Weighted Anderson clusters for the spin-½ Heisenberg J₁–J₂ chain

Each site n ∈ ℤ has a spin Sₙ of length ½ (ħ = 1), and

H = Σₙ [Sₙ·Sₙ₊₁ + Sₙ·Sₙ₊₂].

Bound the ground-state energy per site, e, by sharing each coupling among its copies in a finite cluster, equally and then optimally.

Gaps come from the printed, rounded bounds.

If the translates of K add up to H, then e is at least K's lowest level. All bounds are verified and rounded outwards. On S₁S₂S₃, equal shares give

K = (1/2) (S₁·S₂ + S₂·S₃) + S₁·S₃.

For total spin ½, with S₁ + S₂ of length 0 or 1, the matrix is [[−3/8, −√3/8], [−√3/8, −5/8]]. The sectors of K begin at −0.75 for total spin ½ (2 multiplets) and 0.5 for 3/2 (1). So e ≥ −0.75.

On S₁…S₅, equal shares give

K = (1/4) (S₁·S₂ + S₂·S₃ + S₃·S₄ + S₄·S₅) + (1/3) (S₁·S₃ + S₂·S₄ + S₃·S₅).

The sectors of K begin at −(9 + √34)/24 ≈ −0.618 for total spin ½ (5 multiplets), −0.236 for 3/2 (4) and 0.5 for 5/2 (1). So e ≥ −0.618.

The lowest multiplet has ⟨S₁·S₂⟩ = −0.13, ⟨S₂·S₃⟩ = −0.04, ⟨S₃·S₄⟩ = −0.04 and ⟨S₄·S₅⟩ = −0.13; ⟨S₁·S₃⟩ = −0.46, ⟨S₂·S₄⟩ = −0.68 and ⟨S₃·S₅⟩ = −0.46. To first order, moving part of a positive coupling to a copy with a higher mean raises the level. Optimizing and rounding gives

K = 0.17 S₁·S₂ + 0.33 S₂·S₃ + 0.33 S₃·S₄ + 0.17 S₄·S₅ + 0.49 S₁·S₃ + 0.02 S₂·S₄ + 0.49 S₃·S₅.

The sectors of K begin at −(83 + √613)/200 ≈ −0.539 for total spin ½, −0.537 for 3/2 and 0.5 for 5/2. So e ≥ −0.539.

Matrix-product states of bond dimension χ give e ≤ −0.400 (χ = 2), −0.468 (χ = 4), −0.484 (χ = 8), −0.485 (χ = 16) and −0.4862 (χ = 32 to 48). The table has each cluster's lower bound with equal shares, that level's total spin, and the bound with optimized shares. A gap is the distance to −0.4862 as a fraction of |e| ≈ 0.4862.

cluster | states | equal shares | total spin | gap | optimized | gap | time
S₁S₂S₃ | 8 | −0.75 | ½ | 54% | −0.75 | 54% | 0.01 s
S₁…S₄ | 16 | −0.789 | 0 | 62% | −0.75 | 54% | 0.01 s
S₁…S₅ | 32 | −0.618 | ½ | 27% | −0.539 | 11% | 0.01 s
S₁…S₆ | 64 | −0.626 | 0 | 29% | −0.535 | 10% | 0.02 s
S₁…S₇ | 128 | −0.549 | ½ | 13% | −0.520 | 7.0% | 0.03 s
S₁…S₈ | 256 | −0.587 | 0 | 21% | −0.519 | 6.7% | 0.1 s
S₁…S₉ | 512 | −0.546 | ½ | 12% | −0.507 | 4.3% | 0.1 s
S₁…S₁₀ | 1024 | −0.561 | 0 | 15% | −0.505 | 3.9% | 0.4 s
S₁…S₁₁ | 2048 | −0.527 | ½ | 8.4% | −0.500 | 2.8% | 0.5 s
S₁…S₁₂ | 4096 | −0.547 | 0 | 13% | −0.498 | 2.4% | 1 s
S₁…S₁₃ | 8192 | −0.526 | ½ | 8.2% | −0.4962 | 2.1% | 2 s
S₁…S₁₄ | 16384 | −0.538 | 0 | 11% | −0.49601 (unconverged) | 2.0% | 13 s

So −0.49601 ≤ e ≤ −0.4862. The lower bound comes from the row S₁…S₁₄, by a separate certificate that is not printed. Optimized, S₁…S₇ already beats the −0.526 of 13 spins with equal shares. On S₁…S₁₁ optimizing gains 0.027. With the rest kept equal, reweighting Sₙ·Sₙ₊₁ alone recovers 54% of the unrounded gain; Sₙ·Sₙ₊₂ alone, 26% (separate gains need not add up).

On S₁…S₁₃, the rounded shares below, listed from left to right, prove e ≥ −0.499. This cluster's −0.4962 in the table above uses the shares before rounding. At the optimum, some state of the lowest level gives all copies of a term one mean. The means are uncertified.

term | copies' means at equal shares | new shares | common mean at the optimum | trial state
Sₙ·Sₙ₊₁ | −0.29, 0.11, −0.23, −0.04, −0.12, −0.07, −0.07, −0.12, −0.04, −0.23, 0.11, −0.29 | 0, 0.03, 0.08, 0.11, 0.12, 0.16, 0.16, 0.12, 0.11, 0.08, 0.03, 0 | −0.120 | −0.129
Sₙ·Sₙ₊₂ | −0.53, −0.56, −0.30, −0.26, −0.41, −0.51, −0.41, −0.26, −0.30, −0.56, −0.53 | 0.03, 0.05, 0.1, 0.1, 0.15, 0.14, 0.15, 0.1, 0.1, 0.05, 0.03 | −0.376 | −0.358

Periodic rings have the uncertified energies per site −0.4951 for 14 sites (inside [−0.49601, −0.4862]), −0.4776 for 15 (above) and −0.4854 for 16 (above).

With coupling J on Sₙ·Sₙ₊₂, the cluster S₁…S₅ has these rounded best shares. The upper bounds use χ ≤ 16.

J | equal-share bound | shares of Sₙ·Sₙ₊₁ | Sₙ·Sₙ₊₂ | e ≥ | e ≤
0.25 | −0.4375 | 1/6, 1/3, 1/3, 1/6 | 1/12, 1/12, 1/12 | −0.418 | −0.400
0.5 | −0.406 | 0, 0.5, 0.5, 0 | 0, 0.5, 0 | −0.375 | −0.374999
1.5 | −0.896 | 0.18, 0.32, 0.32, 0.18 | 0.74, 0.02, 0.74 | −0.773 | −0.682
2 | −1.181 | 0.18, 0.32, 0.32, 0.18 | 1, 0, 1 | −1.030 | −0.895